Ising model on the fcc lattice, with J₁, J₂, J₃, J₅, J₆ and h

The infinite fcc lattice consists of the integer points (x, y, z) with x + y + z even, with metric R² = x² + y² + z². Each site has a spin σ = ±1, and H = Σ J σᵢσⱼ − Σ h σᵢ, counting each pair once, with couplings labelled by symmetry class.

class | R² | example | pairs per site
1 | 2 | (0,0,0) to (1,1,0) | 6
2 | 4 | (0,0,0) to (2,0,0) | 3
3 | 6 | (0,0,0) to (2,1,1) | 12
5 | 10 | (0,0,0) to (3,1,0) | 12
6 | 12 | (0,0,0) to (2,2,2) | 4

Bound the ground-state energy per site, E₀, for (J₁, J₂, J₃, J₅, J₆, h) = (3, −1, −1, 1, 1, 37), (−10, 5, 1, 1, −1, 6), (4, 1, 1, 1, 1, 1), (10, 3, 2, 2, 3, 245) and (10, 10, 10, 7, 1, 6).

With spatial averages M = ⟨σ⟩ and C = ⟨σᵢσⱼ⟩, the energy per site is E = 6J₁C₁ + 3J₂C₂ + 12J₃C₃ + 12J₅C₅ + 4J₆C₆ − hM. An inequality that holds in every state of a small cluster can be averaged over all the cluster's symmetry images. That makes it a linear constraint on these moments in any configuration, periodic or not. Below, a, b, c, … are the values on a cluster's sites, in order, and brackets give the classes of their pairs. Each step adds a constraint that the last optimum violates, and minimizes E again. The steps were picked from a wider search, with the final certificate known.

For (3, −1, −1, 1, 1, 37), E = −37M + 18C₁ − 3C₂ − 12C₃ + 12C₅ + 4C₆. Term by term, E ≥ −86 at the moments (M, C₁, C₂, C₃, C₅, C₆) = (1, −1, 1, 1, −1, −1).
On the pair a (0,0,0), b (1,1,0) [in class 1], L₁ = ⟨(1−a)(1−b)⟩ = 1 − 2M + C₁ ≥ 0. It was −2 at the last optimum; now linear programming gives E ≥ −50 at (1, 1, 1, 1, −1, −1).
On (0,0,0), (2,2,2) [in class 6], L₂ = ⟨(1−a)(1−b)⟩ = 1 − 2M + C₆ ≥ 0. It was −2; now E ≥ −49 at (0, −1, 1, 1, −1, −1).
On the triangle a (2,0,0), b (1,1,0), c (0,−1,1) [ab in class 1; ac, bc in 3], ⟨(a+b−c)²⟩ = 3 + 2C₁ − 4C₃ ≥ 1, as the sum is odd, so L₃ = 1 + C₁ − 2C₃ ≥ 0. It was −2; now E ≥ −42 at (1, 1, 1, 1, −1, 1).
On (0,0,0), (3,1,0) [in class 5], L₄ = ⟨(1−a)(1−b)⟩ = 1 − 2M + C₅ ≥ 0. It was −2; now E ≥ −37 at (0, −1, 1, 0, −1, −1).
On (0,0,0), (3,1,0), (0,1,1) [ac in 1; ab, bc in 5], (a+b+c)² ≥ 1 gives L₅ = 1 + C₁ + 2C₅ ≥ 0. It was −2; now E ≥ −92/3 at (1/3, −1/3, 1, 1/3, −1/3, −1/3).
On (0,0,0), (2,0,0), (0,1,1) [ac in 1; ab in 2; bc in 3], (a−b+c)² ≥ 1 gives L₆ = 1 + C₁ − C₂ − C₃ ≥ 0. It was −2/3; now E ≥ −86/3 at (1/3, −1/3, 1/3, 1/3, −1/3, −1/3).
On the regular tetrahedron a (0,0,0), b (1,1,0), c (1,0,1), d (0,1,1) [all pairs in class 1], ⟨(a+b+c+d−1)²⟩ = 5 − 8M + 12C₁ ≥ 1, so L₇ = 1 − 2M + 3C₁ ≥ 0. It was −2/3; now E ≥ −185/7 at (2/7, −1/7, 3/7, 3/7, −3/7, −3/7).
On the tetrahedron a (0,1,−1), b (0,0,0), c (3,1,0), d (1,2,1) [ab in 1; ad, bd, cd in 3; ac, bc in 5], ⟨(a+b+c−d−1)²⟩ = 5 − 4M + 2C₁ − 6C₃ + 4C₅ ≥ 1, so L₈ = 2 − 2M + C₁ − 3C₃ + 2C₅ ≥ 0. It was −6/7; now E ≥ −49/2 at (1/2, 0, 2/3, 1/3, 0, 0).
The certificate is E + 49/2 = (9/4)L₁ + 4L₂ + 6L₄ + 3L₆ + (13/4)L₇ + 3L₈, in which no term is negative. From above, a search of periodic cells suggests σ = −1 only where 2x + z ≡ 0 mod 4 (4-site cell, D0₂₂ order). Per cell 12 of 24, 2 of 12, 16 of 48, 24 of 48 and 8 of 16 pairs are antiparallel, which matches the optimum, so E₀ = −49/2.
Relative to the ordering energy (a uniformly random configuration’s energy minus this one’s), 49/2, the gap went 251%, 104%, 100%, 71%, 51%, 25%, 17%, 7.9%, 0, and dropping one constraint reopens it to 3.7% (L₁), 16% (L₂), 12% (L₄), 4.1% (L₆), 8.8% (L₇) or 7.9% (L₈). The simpler choice of σ = +1 everywhere has moments (1, 1, 1, 1, 1, 1), so the certificate's nonzero term is L₇ = 2, and it lies (13/4)·2 = 13/2 above the lower bound.

For (−10, 5, 1, 1, −1, 6), E = −6M − 60C₁ + 15C₂ + 12C₃ + 12C₅ − 4C₆. With L₁ to L₈, E ≥ −103 at (0, 1, −1, −1, −1, 1).
On (0,0,0), (2,0,0), (1,1,0) [ac, bc in 1; ab in 2], (a+b−c)² ≥ 1 gives L₉ = 1 − 2C₁ + C₂ ≥ 0. It was −2; now E ≥ −73 at (0, 1, 1, −1, −1, 1).
On (0,0,0), (1,1,0), (−1,0,1) [ab, ac in 1; bc in 3], (b+c−a)² ≥ 1 gives L₁₀ = 1 − 2C₁ + C₃ ≥ 0. It was −2; now E ≥ −497/11 at (1/11, 7/11, 3/11, 3/11, −9/11, 1).
On (0,0,0), (3,1,0), (1,0,1) [ac in 1; bc in 3; ab in 5], (a+b−c)² ≥ 1 gives L₁₁ = 1 − C₁ − C₃ + C₅ ≥ 0. It was −8/11; now E ≥ −43 at (1/7, 3/7, −1/7, −1/7, −5/7, 1).
On (0,0,0), (3,1,0), (0,2,0) [ac in 2; ab, bc in 5], (a+b+c)² ≥ 1 gives L₁₂ = 1 + C₂ + 2C₅ ≥ 0. It was −4/7; now E ≥ −83/2 at (1/4, 1/2, 0, 0, −1/2, 1).
On (0,0,0), (1,1,0), (2,2,2) [ab in 1; bc in 3; ac in 6], (b+c−a)² ≥ 1 gives L₁₃ = 1 − C₁ + C₃ − C₆ ≥ 0. It was −1/2; now E ≥ −79/2 at (1/4, 1/2, 0, 0, −1/2, 1/2).
On a (0,0,0), b (1,1,0), c (3,1,0), d (0,2,0) [ab, bd in 1; ad, bc in 2; ac, cd in 5], ⟨(a−b+c+d−1)²⟩ = 5 − 4M − 4C₁ + 4C₅ ≥ 1, so L₁₄ = 1 − M − C₁ + C₅ ≥ 0. It was −1/4; now E ≥ −38 at (0, 1/2, 0, 0, −1/2, 1/2).
On a (1,1,0), b (2,2,0), c (1,0,1), d (0,1,1), e (0,0,2) [ab, ac, ad, cd, ce, de in 1; ae, bc, bd in 3; be in 6], ⟨(b+c+d−a−e)²⟩ = 5 − 8C₁ + 6C₃ − 2C₆ ≥ 1, so L₁₅ = 2 − 4C₁ + 3C₃ − C₆ ≥ 0. It was −1/2; now E ≥ −36 at (0, 1/2, 0, 0, −1/2, 0).
The certificate is E + 36 = (55/4)L₉ + (7/2)L₁₀ + (7/2)L₁₁ + (5/4)L₁₂ + 6L₁₄ + 4L₁₅. Take σ = −1 only where x + y − z ≡ 0, 2 mod 8 (4-site cell). Per cell 6 of 24, 6 of 12, 24 of 48, 36 of 48 and 8 of 16 pairs are antiparallel, which matches the optimum, so E₀ = −36.
Relative to the ordering energy, 36, the gap went 186%, 103%, 26%, 19%, 15%, 9.7%, 5.6%, 0, and dropping one constraint reopens it to 69% (L₉), 3.9% (L₁₀), 19% (L₁₁), 2.0% (L₁₂), 4.2% (L₁₄) or 5.6% (L₁₅). For general couplings the multipliers are (9J₂ + h − 3J₁ − 12J₃ − 18J₅ − 4J₆)/4 on L₉, (12J₃ + 6J₅ + 20J₆ − 3J₁ − 3J₂ − h)/2 on L₁₀, (6J₅ − 3J₁ − 3J₂ − 12J₃ − 4J₆ − h)/2 on L₁₁, (3J₁ + 3J₂ + 12J₃ + 18J₅ + 4J₆ − h)/4 on L₁₂, h on L₁₄ and −4J₆ on L₁₅. Varying h alone, the proof holds for 0 ≤ h ≤ 11. Above 11 the structure is beaten by σ = +1 everywhere, with moments (1, 1, 1, 1, 1, 1).

For (4, 1, 1, 1, 1, 1), E = −M + 24C₁ + 3C₂ + 12C₃ + 12C₅ + 4C₆. With L₁ to L₁₅, E ≥ −42 at (−1, −1, −1, −1, 0, −1).
On a (0,0,0), b (1,1,0), c (1,0,1), d (0,1,1), e (2,2,2) [ab, ac, ad, bc, bd, cd in 1; be, ce, de in 3; ae in 6], ⟨(a+b+c+d+e)²⟩ = 5 + 12C₁ + 6C₃ + 2C₆ ≥ 1, so L₁₆ = 2 + 6C₁ + 3C₃ + C₆ ≥ 0. It was −8; now E ≥ −102/7 at (1/7, 1/7, 1/7, −5/7, −4/7, −5/7).
On a (1,2,−1), b (0,0,0), c (3,1,0), d (3,0,1), e (0,1,1), add these lines, whose means follow the arrows:
  be + cd → 2C₁
  ab + ac + ae → 3C₃
  bc + bd + ce + de → 4C₅
  ad → C₆
Over 2⁵ states the least sum is −2, so L₁₇ = 2 + 2C₁ + 3C₃ + 4C₅ + C₆ ≥ 0. It was −20/7; now E ≥ −13 at (0, −1/3, −1/3, −1/3, −1/3, 1).
On a (1,−1,0), b (0,0,0), c (2,0,0), d (1,1,0), e (1,0,1) [ab, ac, ae, bd, be, cd, ce, de in 1; ad, bc in 2], ⟨(a+b+c+d+e)²⟩ = 5 + 16C₁ + 4C₂ ≥ 1, so L₁₈ = 1 + 4C₁ + C₂ ≥ 0. It was −2/3; now E ≥ −23/2 at (1/2, 0, −1, −2/3, 0, 0).
On the regular octahedron a (1,0,−1), b (1,−1,0), c (0,0,0), d (2,0,0), e (1,1,0), f (1,0,1) [ab, ac, ad, ae, bc, bd, bf, ce, cf, de, df, ef in 1; af, be, cd in 2], ⟨(a+b+c+d+e+f−1)²⟩ = 7 − 12M + 24C₁ + 6C₂ ≥ 1, so L₁₉ = 1 − 2M + 4C₁ + C₂ ≥ 0. It was −1; now E ≥ −11 at (0, −1/3, 1/3, −1/3, −1/3, 1).
The certificate is E + 11 = L₁₆ + 3L₁₇ + (5/2)L₁₈ + (1/2)L₁₉. Take σ = −1 only where 2x + z ≡ 0, 1 mod 4 (4-site cell, chalcopyrite-like order). Per cell 16 of 24, 4 of 12, 16 of 48, 32 of 48 and 16 of 16 pairs are antiparallel, and the moments are (0, −1/3, 1/3, 1/3, −1/3, −1), so E₀ = −11.
Relative to the ordering energy, 11, the gap went 282%, 32%, 18%, 4.5%, 0, and dropping one constraint reopens it to 43% (L₁₆), 32% (L₁₇), 15% (L₁₈) or 4.5% (L₁₉). The simpler choice of σ = −1 only where y ≡ 0 mod 2 (2-site cell, L1₀ order) has moments (0, −1/3, 1, −1/3, −1/3, 1), so the certificate's nonzero terms are L₁₈ = 2/3 and L₁₉ = 2/3, and it lies (5/2)·(2/3) + (1/2)·(2/3) = 2 above the lower bound.

For (10, 3, 2, 2, 3, 245), E = −245M + 60C₁ + 9C₂ + 24C₃ + 24C₅ + 12C₆. With L₁ to L₁₉, E ≥ −706/5 at (3/5, 1/5, −3/5, −1/3, 1/5, 1/5).
On (0,0,0), (2,1,1) [in class 3], L₂₀ = ⟨(1−a)(1−b)⟩ = 1 − 2M + C₃ ≥ 0. It was −8/15; now E ≥ −642/5 at (3/5, 1/5, −3/5, 1/5, 1/5, 1/5).
On (0,0,0), (2,0,0) [in class 2], L₂₁ = ⟨(1−a)(1−b)⟩ = 1 − 2M + C₂ ≥ 0. It was −4/5; now E ≥ −245/2 at (1/2, 0, 0, 0, 0, 0).
On a (1,2,−1), b (0,0,0), c (2,0,0), d (−1,1,0), e (1,2,1) [bd in 1; ae, bc in 2; ab, ac, ad, be, ce, de in 3; cd in 5], ⟨(a+b+c+d+e−2)²⟩ = 9 − 20M + 2C₁ + 4C₂ + 12C₃ + 2C₅ ≥ 1, so L₂₂ = 4 − 10M + C₁ + 2C₂ + 6C₃ + C₅ ≥ 0. It was −1; now E ≥ −606/5 at (3/5, 1/5, 1/5, 1/5, 1/5, 1/5).
On a (1,0,−1), b (1,−1,0), c (0,0,0), d (2,0,0), e (1,1,0), f (0,−1,1), g (1,0,1), k (0,1,1) [ab, ac, ad, ae, bc, bd, bf, bg, ce, cf, cg, ck, de, dg, eg, ek, fg, gk in 1; ag, be, cd, fk in 2; af, ak, bk, df, dk, ef in 3], ⟨(a+b+c+d+e+f+g+k−5)²⟩ = 33 − 80M + 36C₁ + 8C₂ + 12C₃ ≥ 1, so L₂₃ = 8 − 20M + 9C₁ + 2C₂ + 3C₃ ≥ 0. It was −6/5; now E ≥ −477/4 at (3/4, 1/2, 1/2, 1/2, 1/2, 1/2).
The certificate is E + 477/4 = (363/8)L₁ + 12L₂ + 24L₄ + (153/8)L₂₀ + (23/4)L₂₁ + (13/8)L₂₃. Take σ = −1 only at (0,0,0), with periods (2,2,0), (2,0,2), (0,2,2) (8-site cell). Per cell 12 of 48, 6 of 24, 24 of 96, 24 of 96 and 8 of 32 pairs are antiparallel, which matches the optimum, so E₀ = −477/4.
Relative to the ordering energy, 477/4, the gap went 18%, 7.7%, 2.7%, 1.6%, 0, and dropping one constraint reopens it to 5.9% (L₁), 17% (L₂), 5.2% (L₄), 3.6% (L₂₀), 1.6% (L₂₁) or 1.6% (L₂₃). As C₅ = 1/2 − (9/4)L₁ + L₄ − (3/4)L₂₀ − (1/2)L₂₁ + (1/4)L₂₃, any configuration within ε of E₀ has 1/2 − (2/23)ε ≤ C₅ ≤ 1/2 + (2/13)ε.

For (10, 10, 10, 7, 1, 6), E = −6M + 60C₁ + 30C₂ + 120C₃ + 84C₅ + 4C₆. With L₁ to L₂₃, E ≥ −544/5 at (−1/5, 0, −1, −2/3, 0, 0).
On a (1,−1,0), b (2,2,0), c (3,0,1), d (0,1,1), e (0,0,2), add:
  de → C₁
  ac + ad + ae + bc + bd → 5C₃
  ab + cd + ce → 3C₅
  be → C₆
Over 2⁵ states the least sum is −2, so L₂₄ = 2 + C₁ + 5C₃ + 3C₅ + C₆ ≥ 0. It was −4/3; now E ≥ −437/5 at (−1/10, 0, −1, −1/2, 0, 1/2).
On a (1,0,−1), b (2,1,−1), c (0,0,0), d (−1,1,0), e (0,2,0), f (1,0,1), g (2,1,1), add:
  ab + ac + cd + cf + de + fg → 6C₁
  af + bg + ce → 3C₂
  ad + ae + ag + bc + be + bf + cg + df + ef + eg → 10C₃
  bd + dg → 2C₅
Over 2⁷ states the least sum is −3, so L₂₅ = 3 + 6C₁ + 3C₂ + 10C₃ + 2C₅ ≥ 0. It was −5; now E ≥ −2336/35 at (23/105, 1/21, 1/21, −5/21, −11/21, 5/7).
On a (1,0,−1), b (0,1,−1), c (−1,−1,0), d (2,2,0), e (2,−1,1), f (−1,2,1), g (0,0,2), k (1,1,2), add:
  −2(c + d + e + f) − 4(a + b + g + k) → −24M
  8(ab + gk) → 16C₁
  5(ae + bf + cg + dk) + 4(ac + ad + bc + bd + eg + ek + fg + fk) → 52C₃
  8(ag + ak + bg + bk) + 2(ce + cf + de + df) → 40C₅
  3(af + be + ck + dg) → 12C₆
Over 2⁸ states the least sum is −24, so L₂₆ = 6 − 6M + 4C₁ + 13C₃ + 10C₅ + 3C₆ ≥ 0. It was −46/35; now E ≥ −458/7 at (0, 1/21, 1/21, −5/21, −11/21, 5/7).
On a (1,1,−2), b (0,0,0), c (2,0,0), d (0,2,0), e (2,2,0), f (1,0,1), g (0,1,1), k (2,1,1), l (1,2,1), add:
  2(fg + fk + gl + kl) + bf + bg + cf + ck + dg + dl + ek + el → 16C₁
  2(fl + gk) + bc + bd + ce + de → 8C₂
  4(ab + ac + ad + ae) + 2(bk + bl + cg + cl + df + dk + ef + eg) → 32C₃
  6(af + ag + ak + al) → 24C₅
Over 2⁹ states the least sum is −16, so L₂₇ = 2 + 2C₁ + C₂ + 4C₃ + 3C₅ ≥ 0. It was −8/21; now E ≥ −1678/29 at (0, 1/29, −7/29, −5/29, −11/29, −1/29).
On the sites of L₂₇, add:
  6(fg + fk + gl + kl) + 2(bf + bg + cf + ck + dg + dl + ek + el) → 40C₁
  6(fl + gk) + bc + bd + ce + de → 16C₂
  4(ab + ac + ad + ae) + 3(bk + bl + cg + cl + df + dk + ef + eg) → 40C₃
  10(af + ag + ak + al) → 40C₅
Over 2⁹ states the least sum is −24, so L₂₈ = 3 + 5C₁ + 2C₂ + 5C₃ + 5C₅ ≥ 0. It was −2/29; now E ≥ −925/16 at (1/96, 1/16, −1/4, −3/16, −3/8, 0).
The certificate is E + 925/16 = (183/64)L₁₂ + L₂₄ + (141/64)L₂₅ + L₂₆ + (611/32)L₂₇ + (23/32)L₂₈. Take σ = −1 only where y ≡ 0 mod 2 (2-site cell, L1₀ order). Per cell 8 of 12, 0 of 6, 16 of 24, 16 of 24 and 0 of 8 pairs are antiparallel, and the moments are (0, −1/3, 1, −1/3, −1/3, 1), so −925/16 ≤ E₀ ≤ −54. The gap, (183/64)·(4/3) = 61/16, comes from L₁₂ = 4/3. The search did not close it.
Relative to the ordering energy, 54, the gap went 101%, 62%, 24%, 21%, 7.2%, 7.1%, and dropping one constraint widens it to 9.2% (L₁₂), 7.4% (L₂₄), 18% (L₂₅), 9.2% (L₂₆), 15% (L₂₇) or 7.2% (L₂₈). The simpler choice of σ = +1 everywhere has moments (1, 1, 1, 1, 1, 1), so the certificate's nonzero terms are L₁₂ = 4, L₂₄ = 12, L₂₅ = 24, L₂₆ = 30, L₂₇ = 12 and L₂₈ = 20, and it lies (183/64)·4 + 12 + (141/64)·24 + 30 + (611/32)·12 + (23/32)·20 = 5597/16 above the lower bound.

The searches whose results were kept took 3 s.